A donor in a flat parabolic dot and a perpendicular magnetic field

The confinement has ω_x = 2 and ω_y = 4, and B = 1 lies along z. In effective atomic units and without spin, H = ½(p + A)² + 2x² + 8y² − 1/r, with A = (−(2/3)y, (1/3)x). Enclose E, the lowest level with even parity under (x, y) → (−x, −y), in the 2D continuum.

Bounds, including intermediate ones, are rounded outwards (lower ones down, upper ones up). Gaps and percentages come from the printed numbers.

Expanded, H = H₀ − 1/r with H₀ = ½p² + (37/18)x² + (74/9)y² + (1/3)x p_y − (2/3)y p_x. Its normal modes have Ω⁴ − 21Ω² + 64 = 0, or Ω = 1.923 and 4.159. So its spectrum in the sector starts at E₀ ≈ 3.041.

By the diamagnetic inequality, 0.39(p + A)² − 1/r ≥ −2/0.78. The rest of H is at least 1.411, so E ≥ −1.154. Giving 0.39p² to the attraction puts its level n = 1/2 at −2/0.78. Then H₀ − 0.39p² has Ω⁴ − (149/30)Ω² + 2.518 = 0, or Ω = 0.7570 and 2.096, so it's at least 1.426. Together, E ≥ −1.139. From above, the trial function e^(−λr) with n, m = 1/2, 0 has ⟨H⟩ = 0.5λ² − 2λ + (185/24)/λ², and λ = 2.7 gives E ≤ −0.697.

To prove E ≥ ε, show that H − ε has no negative eigenvalue. For a share t of the kinetic energy, write H − ε = [t(p² + λ²)/2 − 1/r] + W. The bracket is diagonal in the Sturmians, which are Coulomb functions with the common exponent λ and ⟨1/r⟩ = 1. Its entries are tλn − 1, with n = radial nodes + |m| + ½, so only the first few are negative. If W ≥ 0, then W ≥ WP(PWP)⁻¹PW for any projector P (Aronszajn), and with P on a few Sturmians that leaves a finite matrix. For one function φ, with w = ⟨s, Wφ⟩ on each Sturmian s, the determinant changes sign, so that one negative eigenvalue is lifted, if ⟨φ, Wφ⟩ + Σw²/(tλn − 1) < 0. Sturmians left out of a table have w = 0.

Take t = 0.5005, λ = 3.5 and ε = −0.919. Then H₀ − 0.25025p² has Ω⁴ − 10.71Ω² + 15.09 = 0, or Ω = 1.292 and 3.007, so it's at least 2.1495. That is at least ε + tλ²/2 = 2.1465625, so W ≥ 0. For the single Sturmian φ with n, m = 1/2, 0,
  Wφ = [0.874125/r − 5.206 + (37/18)x² + (74/9)y² + (1/3)x p_y − (2/3)y p_x]φ.
The table has each operator's element between s and φ at λ = 1. By scaling, w is their sum with the weights −5.206/3.5 ≈ −1.48743, (37/18)/3.5³ ≈ 0.0479430, (74/9)/3.5³ ≈ 0.191772, (1/3)/3.5 ≈ 0.0952381 and (−2/3)/3.5 ≈ −0.190476, plus 0.874125 for s = φ.
s (n, m) | overlap | x² | y² | x p_y | y p_x | w | tλn − 1 | w²/(tλn − 1)
1/2, 0 | 1/2 | 3/8 | 3/8 | 0 | 0 | 0.22030 | −0.124125 | −0.39099
3/2, 0 | −1/2 | −9/8 | −9/8 | 0 | 0 | 0.47404 | 1.627625 | 0.13806
5/2, 0 | 0 | 9/8 | 9/8 | 0 | 0 | 0.26968 | 3.379375 | 0.021521
5/2, 2 | 0 | 5√6/16 | −5√6/16 | √6/8 | √6/8 | −0.13926 | 3.379375 | 0.0057387
5/2, −2 | 0 | 5√6/16 | −5√6/16 | −√6/8 | −√6/8 | −0.080936 | 3.379375 | 0.00194
7/2, 0 | 0 | −3/8 | −3/8 | 0 | 0 | −0.089893 | 5.131125 | 0.00157
7/2, 2 | 0 | −√30/16 | √30/16 | 0 | 0 | 0.049236 | 5.131125 | 4.72e-4
7/2, −2 | 0 | −√30/16 | √30/16 | 0 | 0 | 0.049236 | 5.131125 | 4.72e-4
The last column and ⟨φ, Wφ⟩ = 0.22030 add up to −9.2e-4 < 0. That lifts the bracket's only negative entry, so E ≥ −0.919.

Now P takes all Sturmians with n ≤ N. The upper bound is Rayleigh–Ritz's in the same shells, with its own λ, and both are checked in interval arithmetic.
N | functions | λ | t | lower | upper | gap/binding | seconds, given λ
1/2 | 1 | 3.5 | 0.5005 | −0.917 | −0.69 | 0.058 | 0.04
3/2 | 2 | 4.5 | 0.335 | −0.913 | −0.837 | 0.019 | 0.04
5/2 | 5 | 4 | 0.4058 | −0.9025 | −0.886 | 0.0042 | 0.05
9/2 | 13 | 4 | 0.4057 | −0.90098 | −0.90009 | 2.3e-4 | 0.06
13/2 | 25 | 6 | 0.201 | −0.900835 | −0.900767 | 1.7e-5 | 0.07
19/2 | 50 | 8 | 0.1174 | −0.9007890 | −0.9007871 | 4.8e-7 | 0.07
With E₀ ≈ 3.04138127, the binding energy obeys 3.9421683 ≤ E₀ − E ≤ 3.9421703, and relative gaps use its lower end. The earlier lower bounds fall short of the best upper one by 6.4% (diamagnetic inequality), 6.0% (shared kinetic energy) and 0.46% (one-function projection).

Perturbation theory from −2 adds 185/96 at first order, and −4.100 (|m| = 0) and −0.7944 (|m| = 2) at second order. Its total, −4.97, is below the best lower bound by 103% of the binding energy.

Keeping only the lowest angular momenta, at N = 13/2 and the same λ, with t searched afresh:
max abs(m) | its weight in ψ at N = 19/2 (uncertified) | lower | upper
0 | 0.99577 | −0.9049 | −0.862
2 | 0.00419 | −0.90094 | −0.90017
4 | 3.8e-5 | −0.900839 | −0.900759

The best Ritz function's moments (uncertified), with the first trial's in brackets, are ⟨1/r⟩ ≈ 5.12 (5.40), ⟨x²⟩ ≈ 0.101 (0.103), ⟨y²⟩ ≈ 0.0756 (0.103) and ⟨L_z⟩ ≈ 0.00232 (0).

Other levels, bounded the same way:
sector | level | lower | upper | level − E ≥ | ≤
odd m | 1 | 3.5112 | 3.5113 | 4.4119 | 4.4121

Varying B:
B | E₀ | binding at least | at most
0.35 | 3.005 | 3.9248 | 3.9250
0.7 | 3.020 | 3.9321 | 3.9323
1 | 3.041 | 3.9421 | 3.9422
1.4 | 3.081 | 3.9607 | 3.9608